Entropy of a four-state model with exclusions on the square lattice

Each site of the infinite square lattice is in one of the states a, b, c, d. Nearest neighbours must form one of the pairs ab, ac, bd, in either order. All allowed configurations have weight 1. Bound κ = lim Z^(1/N), where Z sums these weights on a rectangle of N sites with free boundaries. The entropy per site is ln κ.

Bounds are rounded outwards (lower ones down, upper ones up). Gaps and percentages come from the printed numbers.

Let λₙ and μₙ be the growth factors of Z per row on an open strip and on a cylinder, with rows of n sites. Building Z column by column instead uses a matrix S that is symmetric, because the weights are mirror symmetric. Rayleigh's principle for S, with half of a strip as trial vector, gives κ^(n−m) ≥ λₙ/λₘ for odd m < n, and tr Sⁿ gives κⁿ ≤ μₙ for even n (Calkin–Wilf).

Each growth factor is the top eigenvalue of a transfer matrix T. Rows equivalent under spatial symmetry or exchanging a with b and c with d form one class. Entry (i, j) sums the weights of all rows of class j that can follow one of class i. Rows that are forbidden, or that nothing can follow, are left out.

Strip of 1, on a, c: T = [1 1; 1 0], so λ₁ = (1 + √5)/2 ≈ 1.6180.
Strip of 2, on ab, ac: T = [1 2; 1 1], so λ₂ = 1 + √2 ≈ 2.4142. Closing it changes nothing, so μ₂ = λ₂.
Strip of 3, on aba, abd, aca, cac: T = [1 2 1 1; 1 1 1 0; 1 2 0 1; 1 0 1 0] has the characteristic factor x⁴ − 2x³ − 6x² + 1, so λ₃ ≈ 3.6314.
Strip of 4, on abab, abac, abdb, acac, cabd: T = [1 2 2 2 1; 1 1 2 1 0; 1 2 1 1 1; 1 1 1 1 0; 1 0 2 0 0] maps (13, 9, 10, 7, 6) to (71, 49, 54, 39, 33), so 54/10 ≤ λ₄ ≤ 39/7. Numerically, λ₄ ≈ 5.4577.
Cylinder of 4, on abab, abac, acac: T = [1 4 2; 1 3 1; 1 2 1] has the characteristic factor x³ − 5x² − x + 1, so μ₄ ≈ 5.1563.
Strip of 5, on ababa, ababd, abaca, abdba, abdbd, acabd, acaca, cabac, cacac: T = [1 2 2 1 2 2 1 1 1; 1 1 2 1 1 1 1 0 0; 1 2 1 1 2 1 0 1 1; 1 2 2 0 0 2 1 1 0; 1 1 2 0 0 1 1 0 0; 1 1 1 1 1 1 0 0 0; 1 2 0 1 2 0 0 1 1; 1 0 2 1 0 0 1 0 0; 1 0 2 0 0 0 1 0 0] maps (23, 16, 18, 17, 12, 12, 14, 11, 9) to (190, 130, 146, 140, 101, 98, 116, 90, 73), so 146/18 ≤ λ₅ ≤ 101/12. Numerically, λ₅ ≈ 8.2033.

Each eigenvalue lies between a Rayleigh quotient and the largest ratio (Tv)ᵢ/vᵢ of a positive vector (Collatz–Wielandt), and what follows uses those enclosures unrounded, or the exact values. The table takes the best m, and gives the least gap so far in ln κ over the entropy, Δ ≈ 0.408 per site.
n | m | κ ≥ | κ ≤ | gap/Δ | time
2 | 1 | 1.4920 | 1.5538 | 9.9% | <0.01 s
3 | 1 | 1.4981 | – | 8.9% | <0.01 s
4 | 3 | 1.5029 | 1.5070 | 0.67% | <0.01 s
5 | 3 | 1.5029 | – | 0.67% | <0.01 s
6 | 5 | 1.50304 | 1.50352 | 0.078% | 0.09 s
7 | 5 | 1.50304 | – | 0.078% | 0.04 s
8 | 7 | 1.503048 | 1.503117 | 0.011% | 2 s
9 | 7 | 1.503048 | – | 0.011% | 2 s

Parity matters here: λ₃/λ₂ = 1.5042 exceeds κ and μ₃ = 0.

Altogether 1.503048 ≤ κ ≤ 1.503117, so 0.407495 ≤ ln κ ≤ 0.407541. Averaging each interaction independently, like Pauling, gives κ ≈ 4 × (3/8)² = 0.56250, whose logarithm lies 241% of Δ below the lower bound.